Is the ground state in a magnetic field rotationally symmetric?

(a) A particle in the plane has H = −∇² − BL + B²r²/4 + v, with L its angular momentum, B = 2 and v = r⁴/4 + 8/r. Let E(m) be its lowest energy with L = m. Without a field the ground state has m = 0. Prove or refute that it still has.
(b) As in (a), with v = r⁴/2 + 8/r.
(c) As in (a), with v = r⁴ + 8/r.

Bounds are rounded outwards (lower ones down, upper ones up). Differences and percentages come from the rounded numbers as printed.

(a) For ψ = rᵐe^(imθ)f(r) with m ≥ 0, f is a radial function in 2m + 2 dimensions with V = v + B²r²/4 − mB, and E(−m) = E(m) + 2mB.

For m = 2, V = r⁴/4 + r² − 4 + 8/r. The state f = e^(−a²r²/2) has ⟨rⁿ⁺²⟩/⟨rⁿ⟩ = (n + 6)/(2a²) and ⟨r⟩ = 15√π/(16a), and kinetic energy 3a². So ⟨H⟩ = 3a² + 3/a⁴ + 3/a² − 4 + 3√π·a, which has a minimum near a = 1.10, and a = 7/6 gives E(2) ≤ 49/12 + 3888/2401 + 108/49 − 4 + 7√π/2 < 10.12.

For m = 0, V = r⁴/4 + r² + 8/r. For real W(r), integrating ‖ψ′ + Wψ‖² by parts gives H = A†A + U, with A = d/dr + W and U = V + div W − W², where div W = W′ + W/r (it is enough to treat ψ that vanish near r = 0). As A†A ≥ 0, E(0) ≥ inf U, and a number lies under U if the difference can be written with no negative term. With W = br + a, U = r⁴/4 + (1 − b²)r² − 2abr + 2b − a² + (a + 8)/r, and inf U is largest near a = −2.92 and b = 2.50. For W = 5r/2 − 35/12,
  div W = 5 − 35/(12r) and W² = 25r²/4 − 175r/12 + 1225/144
  U = r⁴/4 − 21r²/4 + 175r/12 − 505/144 + 61/(12r)
  r(U − 89/8) = r⁵/4 − 21r³/4 + 175r²/12 − 2107r/144 + 61/12 = (r − 1)²[(r − 2)²(r/4 + 3/4) + (3/4)(r − 5/3)²] + 5r/144 ≥ 0
so E(0) ≥ 89/8 > 11.12.

So the claim is false. Uncertified, the levels for m = 0 to 4 are 11.298, 10.021, 9.771, 10.102 and 10.802. The proved E(0) − E(2) ≥ 11.12 − 10.12 = 1 is 65% of the numerical difference.

(b) For m = 1, V = r⁴/2 + r² − 2 + 8/r. Take f = (1 − r/3)φ with φ = r⁴ e^(−4r), so that f′/φ = 4r/3 − 17/3 + 4/r. Averaging over the normalized φ², ⟨rⁿ⁺¹⟩/⟨rⁿ⟩ = (n + 12)/8, so ⟨1/r²⟩ = 32/55, ⟨1/r⟩ = 8/11, ⟨r⟩ = 3/2, ⟨r²⟩ = 39/16, ⟨r³⟩ = 273/64, ⟨r⁴⟩ = 4095/512, ⟨r⁵⟩ = 4095/256 and ⟨r⁶⟩ = 69615/2048. Then
  norm = ⟨r²/9 − 2r/3 + 1⟩ = 13/48 − 1 + 1 = 13/48
  kinetic = ⟨16r²/9 − 136r/9 + 385/9 − 136/(3r) + 16/r²⟩ = 13/3 − 68/3 + 385/9 − 1088/33 + 512/55 = 388/495
  potential = ⟨r⁶/18 − r⁵/3 + 11r⁴/18 − 2r³/3 + 7r²/9 + 20r/9 − 22/3 + 8/r⟩ = 7735/4096 − 1365/256 + 5005/1024 − 91/32 + 91/48 + 10/3 − 22/3 + 64/11 = 312827/135168
and E(1) ≤ (388/495 + 312827/135168)/(13/48) < 11.44.

For m = 0, V = r⁴/2 + r² + 8/r. With W = br + a, U = r⁴/2 + (1 − b²)r² − 2abr + 2b − a² + (a + 8)/r, and inf U is largest near a = −3.16 and b = 2.98. For W = 3r − 16/5,
  div W = 6 − 16/(5r) and W² = 9r² − 96r/5 + 256/25
  U = r⁴/2 − 8r² + 96r/5 − 106/25 + 24/(5r)
  r(U − 61/5) = r⁵/2 − 8r³ + 96r²/5 − 411r/25 + 24/5 = (r − 4/5)²[(r − 5/3)²(r/2 + 1238/615) + (93/205)(r − 341/180)²] + (49/240)(r − 164/175)² ≥ 0
so E(0) ≥ 61/5 = 12.2.

So the claim is false. Uncertified, the levels for m = 0 to 3 are 12.383, 11.270, 11.389 and 12.201. The proved E(0) − E(1) ≥ 12.2 − 11.44 = 0.76 is 68% of the numerical difference.

(c) For m = 1, V = r⁴ + r² − 2 + 8/r. Take f = (1 − r/3)φ with φ = r^(7/2) e^(−4r), so that f′/φ = 4r/3 − 11/2 + 7/(2r). Averaging over the normalized φ², ⟨rⁿ⁺¹⟩/⟨rⁿ⟩ = (n + 11)/8, so ⟨1/r²⟩ = 32/45, ⟨1/r⟩ = 4/5, ⟨r⟩ = 11/8, ⟨r²⟩ = 33/16, ⟨r³⟩ = 429/128, ⟨r⁴⟩ = 3003/512, ⟨r⁵⟩ = 45045/4096 and ⟨r⁶⟩ = 45045/2048. Then
  norm = ⟨r²/9 − 2r/3 + 1⟩ = 11/48 − 11/12 + 1 = 5/16
  kinetic = ⟨16r²/9 − 44r/3 + 475/12 − 77/(2r) + 49/(4r²)⟩ = 11/3 − 121/6 + 475/12 − 154/5 + 392/45 = 179/180
  potential = ⟨r⁶/9 − 2r⁵/3 + 10r⁴/9 − 2r³/3 + 7r²/9 + 20r/9 − 22/3 + 8/r⟩ = 5005/2048 − 15015/2048 + 5005/768 − 143/64 + 77/48 + 55/18 − 22/3 + 32/5 = 143827/46080
and E(1) ≤ (179/180 + 143827/46080)/(5/16) = 63217/4800 < 13.18.

For m = 0, V = r⁴ + r² + 8/r. With W = br + a, U = r⁴ + (1 − b²)r² − 2abr + 2b − a² + (a + 8)/r, and inf U is largest near a = −3.40 and b = 3.58. For W = 18r/5 − 17/5,
  div W = 36/5 − 17/(5r) and W² = 324r²/25 − 612r/25 + 289/25
  U = r⁴ − 299r²/25 + 612r/25 − 109/25 + 23/(5r)
  r(U − 217/16) = r⁵ − 299r³/25 + 612r²/25 − 7169r/400 + 23/5 = (r − 3/2)²[(r − 2/3)²(r + 13/3) + 37r/300 + 2/27] + (1/10)(r − 1)² ≥ 0
so E(0) ≥ 217/16 > 13.56.

So the claim is false. Uncertified, the levels for m = 0 to 3 are 13.826, 12.941, 13.564 and 15.024. The proved E(0) − E(1) ≥ 13.56 − 13.18 = 0.38 is 43% of the numerical difference.